Ground state of 10 particles with the Riesz repulsion 1/r² in a hard-walled disc

10 identical classical particles are confined to the disc ρ ≤ 1 in 2 dimensions. Each of the 45 pairs adds v = 1/r², with r the straight-line distance. Enclose the lowest energy E₀ over all configurations.

Bounds, including the cost of any other n, are rounded outwards (lower ones down, upper ones up) after allowing for numerical error, which can move even a round value. Gaps come from the printed bounds.

The tangent in r² at r = 1.49 gives v ≥ 0.90086 − 0.20289r² (rounded outwards). All points lie in a ball of squared radius 1, so Σ_pairs r² ≤ 100, and E₀ ≥ 20.2. A regular 10-gon at ρ = 1 has the distances 0.618, 1.176, 1.618, 1.902, 2. Unrounded, they give v = 2.6180340, 0.72360680, 0.38196601, 0.27639320, 0.25000000, so E₀ ≤ 41.26.

The best of 600 numerical descents (9 mirror lines), with its particles grouped by ρ, and with distances and energies from the unrounded positions:
particles | ρ | azimuths φ (°) | nearest r | Σv within
1 | 0 | – | 1 | 0
9 | 1 | 0 40 80 120 160 200 240 280 320 | 0.684 | 30.0000
Pairs between rows add 9.0000. The total, verified and rounded up, gives E₀ ≤ 39.0001.

Let K(x, x′) = Σ_m K_m(ρ, ρ′) cos m(φ − φ′). If each K_m is a positive semidefinite form in a few functions of ρ, then Σ_ij K, with i = j included, is a sum of squares. Subtracting it and sharing the one-body terms among the pairs gives E₀ ≥ 45 min [v − 2K(x, x′) + W(x) + W(x′)] with W = −K(x, x)/9. With functions adapted to the trial configuration above, a semidefinite program picks K at sampled positions, and the minimum is then bounded rigorously on small cells that cover all positions. Its dual, the relaxed optimum, is a pair distribution that no configuration need have. The table gives its (uncertified) particle count and mean ρ in zones cut midway between the rows above, omitting zones with under 0.01 and merging neighbours whose means nearly coincide. Gaps are relative to 10a|v′(a)| = 42.7, with a = 0.684 the median nearest distance.
functions for m = 0, 1, … | relaxed optimum | lower bound | gap | seconds
3 1 1 | 0.01 at 0.26, 9.99 at 1 | 27.2 | 28% | 4.3
3 2 1 1 1 | 10 at 1 | 36.22 | 6.5% | 4.3
4 3 2 2 2 1 1 1 | 1 at ≈0, 9 at 1 | 38.9959 | 0.0098% | 5.5

A harmonic costs nothing on a thin ring where its own sum vanishes. On the trial's largest row, the unrounded angles give Σ_ij cos m(φ − φ′) = 0 for m = 1 to 7. Most of the best kernel's gap of 0.0042 is lost in passing from sampled positions to whole cells.

The number n of particles with ρ < 0.5 is 1 in the trial and 1 in the best kernel's relaxed optimum. Once n is fixed, pairs with two, one or no particles there can have separate minima. For n = 1 a new kernel gives 9 × 0.8594901 + 36 × 0.8683682 ≥ 38.9966. One more kernel is made for n = 0 and one for n = 2 to 10 together (14 s in all), and each n takes the best bound from any kernel, the earlier ones included:
n | E, at least
0 | 40.9739
1 | 38.9966
2 | 40.8560
3 | 43.3239
4 to 10 | 46.0474
Every ground state thus has n = 1, and any other n costs at least 1.8 more. In all, 38.9966 ≤ E₀ ≤ 39.0001, a gap of 0.0082% against the tangent's 44%.